Ground state of 24 particles with the logarithmic repulsion −ln r in a 2D harmonic trap

24 identical classical particles move in 2 dimensions, each with the energy U = ρ²/2 at distance ρ from the centre. Each of the 276 pairs adds v = −ln r, with r the straight-line distance. Enclose the lowest energy E₀ over all configurations.

Bounds are rounded outwards (lower ones down, upper ones up). Gaps come from the printed bounds.

The tangent in r² at r = 4.9 gives v ≥ −1.0893 − 0.020825r² (rounded outwards). As Σ_pairs r² ≤ 24 Σρ², each particle is left with U − 0.4998ρ² ≥ 0, and E₀ ≥ −300.7. A regular 24-gon at ρ = 3.39 has the distances 0.885, 1.755, 2.595, 3.39, 4.127, 4.794, 5.379, 5.872, 6.264, 6.549, 6.722, 6.78. Unrounded, they give v = 0.122, −0.562, −0.953, −1.22, −1.42, −1.57, −1.68, −1.77, −1.83, −1.88, −1.91, −1.91, with U = 5.7461, so E₀ ≤ −237.1.

The best of 600 numerical descents (2 mirror lines), with its particles grouped by ρ, and with distances and energies from the unrounded positions:
particles | ρ | azimuths φ (°) | nearest r | ΣU | Σv within
2 | 0.77 | 78 258 | 1.54 | 0.5930 | −0.4319
8 | 2.14 to 2.5 | 32 78 124 168 212 258 304 348 | 1.66 to 1.7 | 22.0176 | −32.1825
14 | 4 to 4.17 | 0 25 51 78 104 130 155 180 205 231 258 284 310 335 | 1.66 to 1.84 | 115.3894 | −145.9792
Pairs between rows add −13.6763 (1 with 2), −39.2421 (1 with 3), −156.9626 (2 with 3). The total, verified and rounded up, gives E₀ ≤ −250.474.

Let K(x, x′) = Σ_m K_m(ρ, ρ′) cos m(φ − φ′). If each K_m is a positive semidefinite form in a few functions of ρ, then Σ_ij K, with i = j included, is a sum of squares. Subtracting it and sharing the one-body terms among the pairs gives E₀ ≥ 276 min [v − 2K(x, x′) + W(x) + W(x′)] with W = [U − K(x, x)]/23. With functions adapted to the trial configuration above, a semidefinite program picks K at sampled positions, and the minimum is then bounded rigorously on small cells, and far out by the growth of U. Its dual, the relaxed optimum, is a pair distribution that no configuration need have. The table gives its (uncertified) particle count and mean ρ in zones cut midway between the rows above. Gaps are relative to 24a|v′(a)| = 24.0, with a = 1.71 the median nearest distance.
functions for m = 0, 1, … | relaxed optimum | lower bound | gap | seconds
4 2 1 1 1 | 0.12 at 0.36, 13.68 at 2.37, 10.2 at 4.36 | −259.46 | 37% | 6.5
4 3 2 2 2 1 1 1 | 3 at 1.23, 5.11 at 2.41, 15.89 at 3.8 | −252.66 | 9.1% | 6.9
6 5 4 3 3 3 2 2 1 1 1 | 1.7 at 0.78, 8.34 at 2.3, 13.96 at 4.03 | −250.784 | 1.3% | 9.9
8 6 6 5 5 5 4 4 3 3 2 2 2 1 1 1 1 | 2.15 at 0.86, 7.82 at 2.36, 14.03 at 4.05 | −250.541 | 0.28% | 14
10 9 8 8 7 7 6 6 6 5 5 4 4 4 3 3 2 2 2 1 1 1 1 | 2.02 at 0.78, 8 at 2.35, 13.98 at 4.06 | −250.513 | 0.16% | 26

A harmonic costs nothing on a thin ring where its own sum vanishes. On the trial's largest row, the unrounded angles give Σ_ij cos m(φ − φ′) = 0, 0.07, 0, 0.002, 0, 0.004, 0, 0.01, 0, 0.0005, 0, 2.4, 0, 189.47 for m = 1 to 14. Most of the best kernel's gap of 0.039 is lost in passing from sampled positions to whole cells.

The number n of particles with ρ < 3.25 is 10 in the trial and 10.02 in the best kernel's relaxed optimum. Once n is fixed, pairs with two, one or no particles there can have separate minima. For n = 10 a new kernel gives 45 × (−0.907856) + 140 × (−0.907652) + 91 × (−0.907473) ≥ −250.505. One more kernel is made for n = 0 to 9 together and one for n = 11 to 24 together (71 s in all), and each n takes the best bound from any kernel, the earlier ones included:
n | E, at least
0 to 7 | −250.345
8 | −250.405
9 | −250.466
10 | −250.505
11 | −250.482
12 | −250.441
13 to 24 | −250.400
Bounds above −250.474 rule out all but n = 10 and 11 for a ground state. In all, −250.505 ≤ E₀ ≤ −250.474, a gap of 0.13% against the tangent's 209%.